A two-dimensional donor in a lens-shaped cavity and an electric field

Hard parabolas keep an electron to r + z < 3 and r − z < 6, with H = −½∇² − 1/r + 0.2z, in effective atomic units. Enclose E, the lowest level that is odd in y, in the continuum (y, z) plane.

Bounds are rounded outwards (lower ones down, upper ones up), as are the least and greatest ratios before they are added. Gaps come from the printed numbers.

The cavity runs from z = −3 to 1.5, so the free atom gives E ≥ −2/9 − 0.6.

With ξ = r + z, η = r − z and ψ = y f(ξ)g(η), r(H − ε)ψ/ψ = α(ξ) + β(η) − 1, where
  αf = −ξf″ − 1.5f′ + (0.05ξ² − ½εξ)f,
  βg = −ηg″ − 1.5g′ + (−0.05η² − ½εη)g.
For positive f and g that vanish at the wall, min α + min β ≥ 1 proves E ≥ ε, and max α + max β ≤ 1 proves E ≤ ε, since (H − ε)ψ/ψ then has one sign (Barta). Put ξ = 3t in f and η = 6t in g, with derivatives in t from now on. When a quotient's numerator and denominator are expanded in t^j(1 − t)^(n − j), it is a weighted mean of the ratios of their coefficients.

At ε = −0.02:
  αf = −(1/3)t f″ − 0.5f′ + (0.03t + 0.45t²)f, and a finite α needs f″(1) = −(3/2)f′(1),
  f = (1 − t)(26 − 19t + 5t²) = 26 − 45t + 24t² − 5t³,
  α = (22.5 − 16.72t + 11.13t² − 8.4t³ + 2.25t⁴)/(26 − 19t + 5t²),
  with ratios 22.5/26 ≈ 0.8654, 73.28/85 ≈ 0.8621, 95.97/104 ≈ 0.9228, 53.7/57 ≈ 0.9421, 10.76/12 ≈ 0.8967.
  3βg = −0.5t g″ − 0.75g′ + (0.18t − 5.4t²)g, and a finite β needs g″(1) = −(3/2)g′(1),
  g = (1 − t)(7 + 3t + 2t² − t³ − 5t⁴ + 2t⁵) = 7 − 4t − t² − 3t³ − 4t⁴ + 7t⁵ − 2t⁶,
  β = (3 + 6.76t − 16.01t² + 41.41t³ − 49.98t⁴ + 4.5t⁵ + 27.36t⁶ − 10.8t⁷)/[3(7 + 3t + 2t² − t³ − 5t⁴ + 2t⁵)],
  with ratios 3/21 ≈ 0.1429, 27.76/156 ≈ 0.1779, 87.55/501 ≈ 0.1748, 167.76/897 ≈ 0.1870, 195.76/948 ≈ 0.2065, 107.32/579 ≈ 0.1854, 33.57/186 ≈ 0.1805, 6.24/24 ≈ 0.2600.
Since 0.862 + 0.142 > 1, E ≥ −0.02.

At ε = 0.06:
  αf = −(1/3)t f″ − 0.5f′ − (0.09t − 0.45t²)f,
  f = (1 − t)(43 − 31t + 8t²) = 43 − 74t + 39t² − 8t³,
  α = (37 − 31.87t + 22.14t² − 14.67t³ + 3.6t⁴)/(43 − 31t + 8t²),
  with ratios 37/43 ≈ 0.86047, 116.13/141 ≈ 0.82362, 148.53/173 ≈ 0.85855, 82/95 ≈ 0.86316, 16.2/20 ≈ 0.81000.
  3βg = −0.5t g″ − 0.75g′ − (0.54t + 5.4t²)g,
  g = (1 − t)(6 + 5t + t² − 7t⁴ + 3t⁵) = 6 − t − 4t² − t³ − 7t⁴ + 10t⁵ − 3t⁶,
  β = (0.75 + 7.51t − 19.1t² + 51.46t³ − 63.9t⁴ + 3.78t⁵ + 36.18t⁶ − 16.2t⁷)/[3(6 + 5t + t² − 7t⁴ + 3t⁵)],
  with ratios 0.75/18 ≈ 0.04167, 12.76/141 ≈ 0.09050, 41.71/471 ≈ 0.08856, 94.86/870 ≈ 0.10903, 127.39/939 ≈ 0.13567, 58.24/579 ≈ 0.10059, 12.69/186 ≈ 0.06823, 0.48/24 ≈ 0.02000.
Since 0.8632 + 0.1357 < 1, E ≤ 0.06.

Polynomials fitted to flatten α and β do better, and are checked exactly. Numerical solutions guide the fits and each ε. The ranges are taken at ε ≈ E, and gaps are relative to the rise 0.243 above the free level. Degree 2 gave no enclosure.
degree | range of α | range of β | lower | upper | relative gap | seconds
3 | 0.032 | 0.57 | −0.31 | 0.10 | 1.7 | 0.1
4 | 0.017 | 0.12 | −0.03 | 0.08 | 0.45 | 0.2
6 | 8.6e-5 | 0.0044 | 0.0193 | 0.0224 | 0.013 | 0.1
8 | 1.5e-6 | 1.9e-4 | 0.02078 | 0.02092 | 5.8e-4 | 0.2
11 | 3.7e-10 | 4.1e-7 | 0.02085174 | 0.02085203 | 1.2e-6 | 0.2
15 | 3.3e-15 | 1.3e-11 | 0.020851882602 | 0.020851882614 | 4.9e-11 | 0.3
α and β approach the separation constants 0.8640 and 0.1360 (uncertified).

Varying the coefficient of z:
coefficient of z | lower | upper
−0.2 | 0.29581 | 0.29582
0 | 0.17688 | 0.17689
0.2 | 0.02085 | 0.02086
0.4 | −0.17229 | −0.17228
E is concave in that coefficient, so at 0.2 the chords give −0.97 ≤ ⟨z⟩ ≤ −0.78.